16 spin-½ electrons on Haldane's sphere at 2l = 10 with V₀, V₁ and V₂ repulsion, total spin 1

N = 16 spin-½ electrons share the 11 orbitals of one Landau level on a sphere, a finite shell with l = 5. That is one flux quantum below the value 2l = (3/4) N − 1 of the singlet ν = 4/3 state. With n_m the number of pairs of angular momentum 2l − m (spin triplets for odd m, singlets otherwise), and Haldane's pseudopotentials V_m as coefficients,
H = n₀ + 0.5 n₁ + 0.25 n₂.
Bound the lowest energy E with total spin S = 1.

Bounds are rounded outwards (lower ones down, upper ones up), and the certificate's constant down. Gaps come from the printed numbers, and the shares of the excess are rounded to sum to 100%.

The 11 numbers n_m ≥ 0 sum to 120, of which S(S + 1)/2 + 3N(N − 2)/8 = 85 are triplets. Spread evenly over the pair states they give 28.072, the mean energy of all 13,068 states with S = S_z = 1. The best S = 1 vector in 1,034 occupation states (0.8 s) gives E ≤ 25.866. Gaps to the upper bound are given as shares of the 2.206 gained below that mean.

Minimizing ⟨H⟩ over mean n_m, under conditions that every state obeys, bounds E from below. The rank-k density multipole has the square G_k = 16 + 2 Σ R_k(m) n_m ≥ 0, where the 6j symbol in R_k(m) = 11(−1)^m{5 5 10−m; 5 5 k} makes it a polynomial in x = (10 − m)(11 − m)/60 − 1: R₁ = x, R₂ = (60 x² + x − 20)/39. The spin density gives G′_k = 48 + 2 (Σ_triplet − 3 Σ_singlet) R_k n_m ≥ 0. The six holes form h_m = n_m − (5/11) w_m ≥ 0 pairs in a channel of w_m states, so n₀ ≥ 105/11, n₁ ≥ 285/11, n₂ ≥ 85/11 and so on.
With G₁ alone, the minimum 4.083 has n₂ = 49/3, n₃ = 85 and n₄ = 56/3, where R₁ ≈ 0.200, −0.067, −0.300 and G₁ = 0.
With G₁ and G₂ alone, the minimum 20.625 has n₀ = 146/11, n₁ = 250/17, n₃ ≈ 70.29 and n₁₀ = 239/11, where R₂ ≈ 0.577, −0.115, −0.508, 1.000 and G₁ = G₂ = 0.
With G₁, …, G₃ alone, the minimum 20.949 has n₀ ≈ 20.60, n₁ ≈ 0.694, n₃ ≈ 78.20, n₉ ≈ 6.11 and n₁₀ ≈ 14.40, where R₃ ≈ 0.330, −0.462, 0.062, −0.800, −1.000 and G₁ = G₂ = G₃ = 0.
With G₁, …, G₅ alone, the minimum 21.218 has n₀ ≈ 21.22, n₃ ≈ 77.56, n₈ ≈ 4.64, n₉ ≈ 7.44 and n₁₀ ≈ 9.14, where R₅ ≈ 0.058, 0.038, 0.141, −0.500, −1.000 and G₁ = G₂ = G₅ = 0.
Each row gives the bound, and the multipole that its minimum violates most (relative to its constant term), both from unrounded n_m.
conditions | E ≥ | gap | worst multipole | time
G_k, k ≤ 1 | 4.083 | 987% | G₂ = −99 | <1 ms
G_k, k ≤ 2 | 20.625 | 238% | G₇ = −79 | 1 ms
G_k, k ≤ 3 | 20.949 | 223% | G₇ = −70 | 1 ms
G_k, k ≤ 4 | 20.949 | 223% | G₇ = −70 | 2 ms
G_k, k ≤ 5 | 21.218 | 211% | G′₂ = −165 | 2 ms
G_k, k ≤ 6 | 22.219 | 165% | G₇ = −44 | 3 ms
G_k, k ≤ 8 | 24.423 | 65% | G′₁ = −36 | 3 ms
G_k, k ≤ 10 | 24.545 | 60% | G′₇ = −12 | 3 ms
all G_k, G′_k | 24.792 | 49% | all ≥ 0 | 6 ms
+ holes | 25.188 | 31% | all ≥ 0 | 8 ms

A rounded certificate for the full linear program subtracts
0.3018 G₁ + 0.1863 G₂ + 0.0136 G₇ + 0.0038 G′₂ + 0.0141 h₀ + 0.0238 h₄ + 0.1113 h₅ + 0.0788 h₆ + 0.0665 h₇ − 0.0378 (triplets − 85)
from H, leaving the constant −8.520737 and pair energies ≥ 0.280871. So E ≥ 120·0.280871 − 8.520737 ≥ 25.183. The best trial state's excess of 0.683 over that sits, by unrounded values, in G₂ (38%), h₅ (27%), h₆ (9%), G′₂ (7%), G₇ (6%) and h₇ (6%), with the other 7% in smaller terms. The unrounded certificate, which isn't printed, proves the stronger 25.188.

For cubic O, O†O + OO† has no three-body part, so it constrains the n_m too. Its positivity for O = a†a†a† (T1: 25 blocks up to 4×4, 50 ms) leaves the bound as it is. Adding O = a†a†a (T2: 31 blocks up to 11×11, 0.1 s) gives 25.615 (gap 11%). In all, 25.615 ≤ E ≤ 25.866, with the lower bound from the run with T2, whose own certificate isn't printed.

The mean n_m for m ≤ 9 at each optimum, and the structure factor from all the unrounded n_m (uncertified):
m | x | spread evenly | linear program | + T1, T2 | best trial
0 | 0.83 | 11.14 | 9.55 | 10.14 | 9.63
1 | 0.50 | 29.36 | 26.41 | 26.10 | 27.80
2 | 0.20 | 9.02 | 9.75 | 9.68 | 9.35
3 | −0.07 | 23.18 | 29.68 | 27.74 | 25.86
4 | −0.30 | 6.89 | 5.91 | 6.98 | 6.96
5 | −0.50 | 17.00 | 15.00 | 15.90 | 16.63
6 | −0.67 | 4.77 | 4.09 | 4.38 | 4.87
7 | −0.80 | 10.82 | 9.55 | 9.79 | 10.14
8 | −0.90 | 2.65 | 4.28 | 3.05 | 3.37
9 | −0.97 | 4.64 | 4.36 | 5.47 | 4.58
G_k/16 for k = 1, …, 10, linear program: 0, 0, 0.07, 1.04, 0.40, 0.07, 0, 0.20, 0.26, 0.61.
+ T1, T2: 0.00, 0.06, 0.25, 0.92, 0.35, 0.20, 0.12, 0.21, 0.39, 0.31.
Best trial: 0.004, 0.09, 0.25, 0.59, 0.33, 0.23, 0.19, 0.25, 0.32, 0.43.

The same conditions, spin by spin:
S | E ≥ | E ≤
0 | 25.638 | 25.840
1 | 25.615 | 25.866
2 | 25.568 | 25.868
3 | 25.567 | 25.849
No spin is excluded for the ground state. A Zeeman term −B S_z forces S = 3 when B > 0.281.